A rational local energy for a three-term power-law potential on the half-line

(a) A particle on the half-line x > 0, with ψ(0) = 0, has H = −d²/dx² + V with V = 9x² − x/2 + 2/x² (ħ²/2m = 1). E₀ is its lowest energy. Bound E₀ by Barta's inequality, with a polynomial factor in the positive function, and by a trial state.
(b) As in (a), with V = 9x² − x + 2/x².
(c) As in (a), with V = 9x² − 4x + 2/x².

Bounds are rounded outwards (lower ones down, upper ones up). Gaps and percentages come from the rounded numbers as printed.

(a) Writing ψ = xf(x) makes f a radial function in 3 dimensions, with ∇²f = f″ + 2f′/x and weight x².

If f > 0 and U = Hf/f, the energy of any gf is ∫f²(g′² + Ug²) with the same weight, so E₀ ≥ inf U.

Take f = φ = x e^(−2x). Then
  f′/φ = 1/x − 2
  ∇²f/φ = 4 − 8/x + 2/x²
  U = 9x² − x/2 − 4 + 8/x
  x(U − 45/4) = 9x³ − x²/2 − 61x/4 + 8 = 9x(x − 3/4)² + 13(x − 25/32)² + 67/1024 ≥ 0
so E₀ ≥ 45/4 = 11.25.

Take f = (1 − x + 19x²/2)φ with φ = x e^(−9x/2). It is positive, as 19x²/2 − x + 1 = (1/4)(x − 2)² + 37x²/4. Then
  f′/φ = −171x²/4 + 33x − 13/2 + 1/x
  ∇²f/φ = 1539x²/8 − 1449x/4 + 645/4 − 24/x + 2/x²
  U = (171x⁴/2 − 55x³/4 − 1463x²/8 + 1447x/4 − 569/4 + 22/x)/(1 − x + 19x²/2)
  x(19x² − 2x + 2)(U − 27/2) = 171x⁵ − 55x⁴/2 − 2489x³/4 + 1501x²/2 − 623x/2 + 44 = (x − 3/8)²[(x − 7/8)²(171x + 398) + 2(x − 165/128)² + 1955/8192] + (1/2048)(x − 245/8)² + 1557/8192 ≥ 0
so E₀ ≥ 27/2 = 13.5.

Upper bound. The mean energy of any trial state is at least E₀. The state f = x e^(−a²x²/2) has ⟨xⁿ⁺²⟩/⟨xⁿ⟩ = (n + 5)/(2a²) and ⟨x⟩ = 8/(3√π·a), and kinetic energy 7a²/6. So ⟨H⟩ = 7a²/6 + 45/(2a²) − 4/(3√π·a) + 4a²/3, which has a minimum near a = 1.72, and a = 7/4 gives E₀ ≤ 343/96 + 360/49 − 16/(21√π) + 49/12 < 14.574.

So 13.500 ≤ E₀ ≤ 14.574, a gap of 17% of the zero-point energy (6.42). Numerically (uncertified) E₀ ≈ 14.5641. On the same scale the lower bounds 11.250 and 13.500 miss it by 52% and 17%, and the upper by 0.15%.

(b) Take f = φ = x e^(−2x). Then
  f′/φ = 1/x − 2
  ∇²f/φ = 4 − 8/x + 2/x²
  U = 9x² − x − 4 + 8/x
  x(U − 87/8) = 9x³ − x² − 119x/8 + 8 = 9x(x − 3/4)² + (25/2)(x − 4/5)² + x/16 ≥ 0
so E₀ ≥ 87/8 = 10.875.

Take f = (1 − x + 10x²)φ with φ = x e^(−9x/2). It is positive, as 10x² − x + 1 = 10(x − 1/20)² + 39/40. Then
  f′/φ = −45x² + 69x/2 − 13/2 + 1/x
  ∇²f/φ = 405x²/2 − 1521x/4 + 669/4 − 24/x + 2/x²
  U = (90x⁴ − 19x³ − 385x²/2 + 1517x/4 − 589/4 + 22/x)/(1 − x + 10x²)
  x(10x² − x + 1)(U − 13) = 90x⁵ − 19x⁴ − 645x³/2 + 1569x²/4 − 641x/4 + 22 = (x − 9/10)²[90x(x − 1/3)² + 203(x − 74/203)² + 3044/16443] + 3481x²/4050 + 377x/900 ≥ 0
so E₀ ≥ 13.

Upper bound. The state f = x e^(−a²x²/2) has ⟨xⁿ⁺²⟩/⟨xⁿ⟩ = (n + 5)/(2a²) and ⟨x⟩ = 8/(3√π·a), and kinetic energy 7a²/6. So ⟨H⟩ = 7a²/6 + 45/(2a²) − 8/(3√π·a) + 4a²/3, which has a minimum near a = 1.71, and a = 17/10 gives E₀ ≤ 2023/600 + 2250/289 − 80/(51√π) + 289/75 < 14.1255.

So 13.0000 ≤ E₀ ≤ 14.1255, a gap of 18% of the zero-point energy (6.33). Numerically (uncertified) E₀ ≈ 14.12486. On the same scale the lower bounds 10.8750 and 13.0000 miss it by 51% and 18%, and the upper by 0.010%.

(c) Take f = φ = x e^(−2x). Then
  f′/φ = 1/x − 2
  ∇²f/φ = 4 − 8/x + 2/x²
  U = 9x² − 4x − 4 + 8/x
  x(U − 17/2) = 9x³ − 4x² − 25x/2 + 8 = 9x(x − 5/6)² + 11(x − 75/88)² + 7/704 ≥ 0
so E₀ ≥ 17/2 = 8.5.

Take f = (1 − 2x + 8x²)φ with φ = x e^(−9x/2). It is positive, as 8x² − 2x + 1 = (x − 1)² + 7x². Then
  f′/φ = −36x² + 33x − 17/2 + 1/x
  ∇²f/φ = 162x² − 657x/2 + 681/4 − 30/x + 2/x²
  U = (72x⁴ − 50x³ − 145x² + 649x/2 − 617/4 + 26/x)/(1 − 2x + 8x²)
  x(8x² − 2x + 1)(U − 125/12) = 72x⁵ − 50x⁴ − 685x³/3 + 1036x²/3 − 494x/3 + 26 = (x − 1)²[72x(x − 1/2)² + 166(x − 98/249)² + 214/747] + x³/3 ≥ 0
so E₀ ≥ 125/12 > 10.416.

Upper bound. The state f = x e^(−a²x²/2) has ⟨xⁿ⁺²⟩/⟨xⁿ⟩ = (n + 5)/(2a²) and ⟨x⟩ = 8/(3√π·a), and kinetic energy 7a²/6. So ⟨H⟩ = 7a²/6 + 45/(2a²) − 32/(3√π·a) + 4a²/3, which has a minimum near a = 1.63, and a = 8/5 gives E₀ ≤ 224/75 + 1125/128 − 20/(3√π) + 256/75 < 11.428.

So 10.416 ≤ E₀ ≤ 11.428, a gap of 17% of the zero-point energy (5.80). Numerically (uncertified) E₀ ≈ 11.4162. On the same scale the lower bounds 8.500 and 10.416 miss it by 50% and 17%, and the upper by 0.20%.